Contact forces on a line: energy bounds for AAAABC with masses 1 : 2 : 1

Particles on a continuous line, at zero total momentum, have H = Σpᵢ²/2mᵢ − Σgᵢⱼ δ(xᵢ − xⱼ), with ħ = 1, masses m_A = 1, m_B = 2 and m_C = 1, and couplings g_AA = 0, g_AB = 1, g_AC = 2 and g_BC = 1. Like particles are bosons. Bound the bottom E of the spectrum of AAAABC, and test its stability.

Bounds given as decimals are rounded outwards (lower ones down, upper ones up), and decimal values of ε down. Percentages come from the printed numbers.

Pairs. If the kinetic energy is shared out as Σaᵢⱼpᵢⱼ², with pᵢⱼ conjugate to xᵢ − xⱼ, each attractive pair contributes at least −g²/4a. With μ the reduced mass, the naive a = 1/(10μ) drops the pairs' overall motion, and Hall and Post's a = (mᵢ + mⱼ)/(2μΣm) does not. Their optimized version also mixes spectators' momenta into each pᵢⱼ (particles are numbered alphabetically). Percentages are gaps to the best upper bound, relative to its size.
The attractive pairs AB, AC and BC get a = (3/20, 1/5, 3/20) and E ≥ 4 × (−5/3) + 4 × (−5) − 5/3 = −85/3 (229%), or a = (9/28, 2/7, 9/28) and E ≥ 4 × (−7/9) + 4 × (−7/2) − 7/9 = −161/9 (107%). With p₁₅ = (p₁ − p₅)/2 − (43/196)(p₂ + p₃ + p₄) − (29/196)p₆, p₁₆ = (p₁ − p₆)/2 − (43/196)(p₂ + p₃ + p₄) − (29/196)p₅ and p₅₆ = (p₅ − p₆)/2, the shares can be a = (0.32677, 0.63885, 0.27130), rounded down, and E ≥ −10.243 (19%).

Orderings. Cut space into the orderings of the particles, and split each contact's g into shares y and y′ for the two orderings that meet there. In one ordering, give the particles numbers u that step up by y from left to right. Completing the squares |∂ᵢΨ + 2mᵢuᵢΨ|², with Σmu shifted to 0, absorbs those shares and leaves the energy ε = −2[Σmu² − (Σmu)²/Σm], so E ≥ min ε. One choice is y = g/2. Another is Barta's, 2mᵢuᵢ = −∂ᵢ ln ψ for ψ = exp(−Σκᵢⱼ|xᵢ − xⱼ|) with κ = μg, and then ε is ψ's local energy. Mirror images are counted together.
Here κ = 0 (AA), 2/3 (AB), 1 (AC) and 2/3 (BC).
ordering | ε for y = g/2 | 2mu from ψ | its ε
AAAABC | −13/7 | −5/3, −5/3, −5/3, −5/3, 2, 14/3 | −157/9
AAAACB | −45/7 | −5/3, −5/3, −5/3, −5/3, 10/3, 10/3 | −125/9
AAABAC | −45/7 | −5/3, −5/3, −5/3, 2/3, −1/3, 14/3 | −137/9
AAABCA | −45/7 | −5/3, −5/3, −5/3, 2/3, 8/3, 5/3 | −83/9
AAACAB | −117/7 | −5/3, −5/3, −5/3, 4/3, 1/3, 10/3 | −71/9
AAACBA | −61/7 | −5/3, −5/3, −5/3, 4/3, 2, 5/3 | −67/9
AABAAC | −41/7 | −5/3, −5/3, −2/3, −1/3, −1/3, 14/3 | −125/9
AABACA | −15 | −5/3, −5/3, −2/3, −1/3, 8/3, 5/3 | −71/9
AABCAA | −61/7 | −5/3, −5/3, −2/3, 2/3, 5/3, 5/3 | −53/9
AACAAB | −101/7 | −5/3, −5/3, −2/3, 1/3, 1/3, 10/3 | −53/9
AACABA | −129/7 | −5/3, −5/3, −2/3, 1/3, 2, 5/3 | −49/9
ABAAAC | −33/7 | −5/3, −2, −1/3, −1/3, −1/3, 14/3 | −121/9
ABAACA | −89/7 | −5/3, −2, −1/3, −1/3, 8/3, 5/3 | −67/9
ACAAAB | −69/7 | −5/3, −8/3, 1/3, 1/3, 1/3, 10/3 | −71/9
BAAAAC | −3 | −10/3, −1/3, −1/3, −1/3, −1/3, 14/3 | −125/9
Halving is limited by AACABA, where u = (0, 0, 1, 2, 5/2, 3) and E ≥ −2[53/2 − 11²/7] = −129/7 (114%). Barta's choice is limited by AAAABC, and gives E ≥ −157/9 (102%).

Best shares. Maximizing min ε, with y + y′ ≥ g at each contact, is a convex problem, whose solution is rounded here. The last column compares its multipliers with the orderings' probabilities in the best one-term trial state, each rounded so that they add up to 1.
ordering | y | ε | probability
AAAABC | 0, 0, 0, 1.02, 1.21 | −8.898 | 0.047 / 0.032
AAAACB | 0, 0, 0, 1.74, −0.21 | −8.836 | 0.045 / 0.036
AAABAC | 0, 0, 0.76, −0.02, 1.68 | −8.861 | 0.063 / 0.045
AAABCA | 0, 0, 0.89, 0.85, 0.32 | −8.815 | 0.087 / 0.087
AAACAB | 0, 0, 1.14, 0.26, 0.42 | −8.857 | 0.051 / 0.052
AAACBA | 0, 0, 1.3, 0.15, 0.58 | −8.943 | 0.085 / 0.092
AABAAC | 0, 0.55, 0.24, 0, 1.76 | −8.897 | 0.067 / 0.052
AABACA | 0, 0.64, 0.11, 1.18, 0.24 | −8.895 | 0.094 / 0.101
AABCAA | 0, 0.74, 0.5, 0.82, 0 | −8.873 | 0.102 / 0.118
AACAAB | 0, 0.6, 0.86, 0, 0.51 | −8.870 | 0.053 / 0.061
AACABA | 0, 0.71, 0.7, 0.26, 0.49 | −8.882 | 0.089 / 0.106
ABAAAC | 0.35, 0.45, 0, 0, 1.84 | −8.856 | 0.057 / 0.047
ABAACA | 0.42, 0.36, 0, 1.29, 0.16 | −8.830 | 0.081 / 0.092
ACAAAB | 0.09, 1.4, 0, 0, 0.58 | −8.851 | 0.047 / 0.052
BAAAAC | 0.65, 0, 0, 0, 1.91 | −8.880 | 0.032 / 0.027
So E ≥ −8.943, and with six decimals in y, E ≥ −8.871 (2.9%, 0.1 s).

Upper bounds. The state exp(−Σ c × gap between neighbours) is continuous if each rate c depends only on the two groups that the gap separates, and an ordering then has weight Π1/c, as does its mirror image.
Barta's ψ has c = 5/3 (A|AAABC), 10/3 (B|AAAAC), 14/3 (C|AAAAB), 10/3 (AA|AABC), 11/3 (AB|AAAC), 13/3 (AC|AAAB), 20/3 (BC|AAAA), 5 (AAA|ABC) and 4 (AAB|AAC), and the weighted mean of its ε gives E ≤ −8.313. Rates (2, 3.5, 3.9, 3.7, 4.1, 4.3, 6, 5, 4.3) give −8.575, and a sum of six such terms gives −8.622 (12 s).

Result. The same method bounds the fragments, whose energies are the break-up thresholds. For the whole cluster, −8.871 ≤ E ≤ −8.622. The thresholds obey E(AAABC) ≥ −6.502, E(AAAAC) ≥ −4.669, E(AABC) + E(AA) ≥ −4.254 and E(AAAC) + E(AB) ≥ −3.709, and the rest are no lower than the last, so AAAABC is stable by at least 2.1.